Lower bounds from spin-reflection positivity for a C₁₂H₁₂ non-Kekulé diradical with one square in the Pariser–Parr–Pople model

The molecule is C₁₂H₁₂, with the SMILES [CH2]C(=C)C([CH2])=CC1=C(C=C)C=C1. Its 12 carbons, numbered in that order, have one π orbital each, and the 12 bonds are 1–2–3, 4–5, 6–7–8–9–10, 11–12, 2–4, 4–6, 7–12 and 8–11. The Hamiltonian is H = −t Σ hᵢⱼ + U Σ nᵢ↑nᵢ↓ + Σ Vᵢⱼ(nᵢ − 1)(nⱼ − 1), where hᵢⱼ = Σσ (c†ᵢσ cⱼσ + h.c.) hops along a bond. Here t = 2.4 eV and U = 11.26 eV. The geometry is idealized as flat, with bonds of 1.4 Å, regular rings, radial bonds from the rings and 120° angles in the chains; 1–2–4–5, 2–4–6–7, 4–6–7–8 and 7–8–9–10 are trans. The last sum has each pair of atoms once. At r Å apart, Vᵢⱼ is Ohno's form U/√(1 + (Ur/14.4)²) rounded to 0.01 eV, which at the shortest distances gives 7.59 eV at 1.40 Å, 6.11 eV at 1.98 Å and 5.25 eV at 2.425 Å.

E(M) is the lowest energy of this finite lattice model with 12 π electrons and Sᶻ = M, that is, with total spin at least M. We certify these energies and the spin gap.

Bounds are rounded outwards (lower ones down, upper ones up), unless marked ≈. Differences and percentages come from the printed numbers, and errors marked < are rounded up.

Atoms 1, 3, 4, 7, 9 and 11 form one sublattice, against six in the other, and we start from half the difference, M = 0. Exchange particles and holes for the down spins, with a sign on one sublattice. A state becomes a 924×924 matrix W, indexed by the occupations a of six up electrons and b of six down holes. H acts as L(W) = TW + WT + D∘W, where T is the spinless hopping, ∘ multiplies entries, and D(a, b) = ½Σᵢⱼ Vᵢⱼ(aᵢ − bᵢ)(aⱼ − bⱼ) with Vᵢᵢ = 11.26 eV. Moving one electron from atom 1 to 2 costs D = 11.26 − 7.59 = 3.67 eV. The matrix V has no eigenvalue below 1.69 eV, so the cross term −a·Vb is minus a Gram matrix.

Replacing a Hermitian W by |W| can't raise that term and changes no other, so some lowest state has W₀ ⪰ 0 (Lieb). If W ≻ 0 and L(W) ⪰ eW, then E(0) tr(W₀W) = tr(W₀L(W)) ≥ e tr(W₀W). This matrix form of Barta's bound needs only 924×924 factorizations for 853,776 amplitudes. The Hückel levels are ±5.611, ±4.714, ±2.924, ±2.400, ±1.051 and 0 (twice) eV. W = 1 has L(W) = 2T, so the lowest six give e ≈ 2×(−16.700) = −33.400 eV. The best determinant found gives −22.30673 eV and a converged Lanczos vector −23.71845 eV. Errors below are measured from the latter, as shares of the correlation energy between the two, 1.41172 eV.

The matrix exp(−βT) is a projected spin-density-wave state, and multiplying its entries by exp(−gD), a Jastrow factor, keeps it positive (β and g are in 1/eV). With tr W² = 1 and δ = 10⁻⁷ added to the diagonal, the largest e and the Rayleigh quotient bracket E(0) (a dash is below −100):

β | g = 0 | g = 0.02 | g = 0.05 | g = 0.07 | g = 0.1
0.3 | [−36, −21.7] | [−26.5, −21.5] | [−25.7, −20.9] | [−26.0, −20.4] | [−26.5, −19.4]
0.5 | [–, −22.5] | [−71, −22.87] | [−27.3, −22.98] | [−24.8, −22.86] | [−25.4, −22.4]
0.7 | [–, −22.3] | [–, −22.84] | [−40, −23.29] | [−27.1, −23.38] | [−25.4, −23.23]
1.5 | [–, −21.5] | [–, −22.2] | [−68, −23.05] | [−49, −23.35] | [−37, −23.50]
3 | [–, −21.3] | [–, −22.1] | [−91, −22.92] | [−80, −23.25] | [−68, −23.45]
10 | [–, −21.2] | [–, −22.0] | [–, −22.90] | [–, −23.23] | [–, −23.43]

The best lower bound here, at β = 0.5 and g = 0.07, errs by 77%, and the best upper bound, at β = 1.5 and g = 0.1, by 15%. The latter state's own lower bound is worse than that of W = 1. Lanczos vectors grown from W = 1 needn't be positive, so δ is tuned for their lower bounds.

steps | least eigenvalue of W | δ | E(0) ≥ | error | E(0) ≤ | error
4 | −0.03 | 0.1 | −28.63 | 348% | −19.523 | 297%
8 | −0.007 | 0.03 | −25.45 | 123% | −23.231 | 35%
12 | −0.01 | 0.1 | −27.01 | 233% | −23.620 | 7.0%
16 | −8×10⁻⁴ | 0.01 | −25.42 | 121% | −23.705 | 0.95%
24 | −9×10⁻⁵ | 0.001 | −24.09 | 26% | −23.71838 | 0.0050%
32 | −2×10⁻⁵ | 10⁻⁴ | −23.784 | 4.6% | −23.71845 | <0.0008%

After 118 Lanczos steps, W's eigenvalues begin 0.632, 0.632, 0.163, 0.163 and 0.129, and eight of the 924 are below 10⁻⁷. With δ = 10⁻⁹ it proves −23.71847 ≤ E(0) ≤ −23.71845 eV, in 17 s. Other sectors go the same way.

M | size of W | free electrons | E(M) ≥ | E(M) ≤ | E(M) − E(M − 1)
0 | 924 | −33.400 | −23.7185 | −23.7184 | –
1 | 792 | −33.400 | −23.7049 | −23.7048 | [0.0135, 0.0137]
2 | 495 | −31.298 | −22.1302 | −22.1301 | [1.5746, 1.5748]
3 | 220 | −26.498 | −18.6556 | −18.6555 | [3.4745, 3.4747]
4 | 66 | −20.650 | −14.6547 | −14.6546 | [4.0008, 4.0010]
5 | 12 | −11.222 | −7.8713 | −7.8712 | [6.7833, 6.7835]
6 | 1 | 0.000 | 0.0000 | 0.0000 | [7.8712, 7.8713]

So the ground state is a singlet, and the lowest state of higher spin is 0.0135 to 0.0137 eV above it, against 0.000 eV for free electrons.